Ground state of a quantum graph with one independent loop and two Dirichlet ends

The wires are BC, BD, CE, CF, GH, HI, LM of length 1; AB, EG, GJ, HJ, JK, JL, EO, LO of length 2. On each, the Hamiltonian is −d²/dx². At an end marked O, ψ = 0. At the vertices A to M, ψ is continuous and its outgoing slopes add up to zero. Bound the lowest level λ₁.

Bounds are rounded outwards (lower ones down, upper ones up), and the tabulated energies are rounded up. Gaps come from the printed bounds.

The total length is 23, and cutting AB, BC, BD, CE, CF, HI, JK or LM would isolate a part from O, so rearrangement onto an interval with one free end gives λ₁ ≥ π²/2116 ≥ 0.00466.

The torsion function w solves −w″ = 1. Its vertex values, named after the vertices, obey Σ(own − neighbour's)/ℓ = Σℓ/2, summed over a vertex's wires, of lengths ℓ:

A − B = 2
−A + 5B − 2C − 2D = 4
−2B + 6C − 2E − 2F = 3
−2B + 2D = 1
−2C + 4E − G = 5
−2C + 2F = 1
−E + 4G − 2H − J = 5
−2G + 5H − 2I − J = 4
−2H + 2I = 1
−G − H + 4J − K − L = 8
−J + K = 2
−J + 4L − 2M = 5
−2L + 2M = 1

So (A, B, C, D, E, F, G, H, I, J, K, L, M) = (1592, 1500, 1339, 1523, 1086, 1362, 1436, 1506, 1529, 1416, 1508, 846, 869)/46.

wire | ℓ | w, with x from the first end | maximum | ∫w | ∫w²
AB | 2 | 796/23 − x²/2 | 796/23 at A | 67.884 | 2304.8
BC | 1 | 750/23 − 3x − x²/2 | 750/23 at B | 30.942 | 958.4
BD | 1 | 750/23 + x − x²/2 | 1523/46 at D | 32.942 | 1085.2
CE | 1 | 1339/46 − 5x − x²/2 | 1339/46 at C | 26.442 | 701.7
CF | 1 | 1339/46 + x − x²/2 | 681/23 at F | 29.442 | 866.9
EG | 2 | 543/23 + 221x/46 − x²/2 | 718/23 at G | 55.493 | 1549.4
GH | 1 | 718/23 + 93x/46 − x²/2 | 753/23 at H | 32.062 | 1028.1
GJ | 2 | 718/23 + 18x/23 − x²/2 | 31.52 at x = 18/23 | 188/3 | 1963.6
HI | 1 | 753/23 + x − x²/2 | 1529/46 at I | 33.072 | 1093.8
HJ | 2 | 753/23 + x/46 − x²/2 | 32.74 at x = 1/46 | 64.188 | 2060.8
JK | 2 | 708/23 + 2x − x²/2 | 754/23 at K | 64.232 | 2063.6
JL | 2 | 708/23 − 239x/46 − x²/2 | 708/23 at J | 49.841 | 1267.7
LM | 1 | 423/23 + x − x²/2 | 869/46 at M | 18.725 | 350.6
EO | 2 | 543/23 − 497x/46 − x²/2 | 543/23 at E | 24.275 | 387.6
LO | 2 | 423/23 − 377x/46 − x²/2 | 423/23 at L | 19.058 | 238.0

For a positive function, the least value of −w″/w is a lower bound (Barta), so λ₁ ≥ 1/max w ≥ 0.02889. As a trial state, w gives λ₁ ≤ ∫w/∫w² ≈ 611.3/17920, at most 0.03412.

A bound on λ₂ comes from the trace of the Green function. Between vertices it is the inverse R of the conductance matrix, and 23R has the lower triangle

A: 128
B: 82 82
C: 59 59 59
D: 82 82 59 105
E: 36 36 36 36 36
F: 59 59 59 59 36 82
G: 26 26 26 26 26 26 52
H: 24 24 24 24 24 24 48 62
I: 24 24 24 24 24 24 48 62 85
J: 20 20 20 20 20 20 40 44 44 52
K: 20 20 20 20 20 20 40 44 44 52 98
L: 10 10 10 10 10 10 20 22 22 26 26 36
M: 10 10 10 10 10 10 20 22 22 26 26 36 59

Setting ψ = 0 at all vertices lowers no level, and reduces Σ1/λₙ by T = Σℓ(Rᵤᵤ + Rᵤᵥ + Rᵥᵥ)/3 = (584 + 200 + 269 + 131 + 200 + 228 + 162 + 288 + 209 + 316 + 404 + 228 + 131 + 72 + 72)/69 = 3494/69. It leaves the lowest levels π²/4 and π²/4. So 1/λ₁ ≤ T + 4/π², or λ₁ ≥ 0.01959, and 1/λ₂ ≤ T + 8/π² − 1/0.03412, or λ₂ ≥ 0.0451.

The energy of w is 611.3/17920 ≈ 0.03411, and its variance is 23/17920 − 0.03411² ≈ 0.000120. Temple's bound is 0.03411 − 0.000120/(0.0451 − 0.03411), so λ₁ ≥ 0.02319, no better than Barta's 0.02889. Each further step solves −v″ = w and replaces w by v. The table gives its energy and variance, and Temple's bound both with λ₂ ≥ 0.0451 and with λ₂ ≥ 0.0822, which an exact count of levels proves.

step | upper | variance | lower, with 0.0451 | with 0.0822 | smaller gap/upper | time so far
1 | 0.034111 | 0.000120 | 0.02319 | 0.03161 | 7.3% | <1 ms
2 | 0.0339488 | 5.3×10⁻⁷ | 0.033901 | 0.033937 | 0.035% | 4 ms
3 | 0.033944131 | 3.962×10⁻⁸ | 0.03394057 | 0.03394330 | 0.0024% | 6 ms
4 | 0.033943481 | 6.4×10⁻⁹ | 0.03394290 | 0.03394334 | 0.00042% | 9 ms